Anticommutation bounds for the Kitaev model in a field on a 9-site fragment of the triangular lattice

With Pauli matrices X, Y, Z on 9 sites, H is the sum of
XᵢXⱼ on i–j = 2–3, 4–5, 7–8
YᵢYⱼ on i–j = 1–2, 3–4, 5–7, 6–8
ZᵢZⱼ on i–j = 2–4, 6–7, 8–9
−Zᵢ on every site
Bound its lowest eigenvalue E₀.

Bounds, including those on the stars' eigenvalues, are rounded outwards (lower ones down, upper ones up). Percentages come from the printed bounds.

The 19 terms alone give E₀ ≥ −19×1 = −19. If strings P anticommute in pairs, (Σ cP)² = Σ c². Split H into such groups, and add up their minima:
  X₂X₃ + Y₁Y₂ − Z₂ ≥ −√3
  X₄X₅ + Y₃Y₄ + Z₂Z₄ ≥ −√3
  X₇X₈ + Y₆Y₈ + Z₈Z₉ ≥ −√3
  Y₅Y₇ − Z₇ ≥ −√2
  the 8 terms left, one by one, ≥ −8
So E₀ ≥ −3×√3 − √2 − 8×1 ≥ −14.611.

Halving some terms between two groups does better:
  0.5X₂X₃ + 0.5Y₁Y₂ + Z₂Z₄ ≥ −√1.5
  0.5X₂X₃ + 0.5Y₁Y₂ − Z₂ ≥ −√1.5
  0.5X₄X₅ + 0.5Y₃Y₄ − Z₄ ≥ −√1.5
  0.5X₄X₅ + 0.5Y₅Y₇ − Z₅ ≥ −√1.5
  0.5X₇X₈ + 0.5Y₅Y₇ − Z₇ ≥ −√1.5
  0.5X₇X₈ + 0.5Y₆Y₈ + Z₈Z₉ ≥ −√1.5
  0.5Y₃Y₄ − Z₃ ≥ −√1.25
  0.5Y₆Y₈ + Z₆Z₇ ≥ −√1.25
  the 4 terms left, one by one, ≥ −4
So E₀ ≥ −6×√1.5 − 2×√1.25 − 4×1 ≥ −13.585.

Or split H into stars, each with the field on a site and half of each of its bonds. Their lowest eigenvalues are at least −1.119 for {1}, −1.659 for {2,4,7,8}, −1.225 for {3,5}, −1.582 for {6} and −1.5 for {9}, so E₀ ≥ −13.287.

From above, take a stabilizer state with Z₁ = Z₄ = Z₅ = Z₆ = Z₉ = +1 and X₂X₃ = X₇X₈ = −1. The other 12 terms average 0, as each anticommutes with one of these (X₄X₅ with Z₄, Y₁Y₂ with Z₁, Y₃Y₄ with Z₄, Y₅Y₇ with Z₅, Y₆Y₈ with Z₆, Z₂Z₄ with X₂X₃, Z₆Z₇ with X₇X₈, Z₈Z₉ with X₇X₈, …). So E₀ ≤ −7×1 = −7.

Diagonalization certifies −8.95404 ≤ E₀ ≤ −8.95403. Relative to that upper bound, the groups are 52% off, the stars 48% and the stabilizer state 22%. A moment bound minimizes ⟨H⟩ requiring only ⟨O†O⟩ ≥ 0, for O in the span of 1 and:
  the 27 single Paulis (101 moments after symmetry): E₀ ≥ −11.420, 28% off
  the 19 terms, knowing only which anticommute (Lovász): E₀ ≥ −13.188, 47% off
  the terms, with their true products (152 moments): E₀ ≥ −9.269, 3.5% off
  + all strings on a site or bond (976 moments, 0.5 s): E₀ ≥ −8.970, 0.18% off
  + products of touching terms (1157 moments, 0.7 s): E₀ ≥ −8.9584, 0.049% off
  + products of any two terms (3021 moments, 11 s): E₀ ≥ −8.95406, <0.001% off

Uncertified means of each type of term:
term | Lovász | last relaxation | a ground state
XX | −0.310 | −0.541 | −0.541
YY | −0.330 | −0.534 | −0.534
ZZ | −0.905 | 0.133 | 0.144
Z | 0.914 | 0.622 | 0.625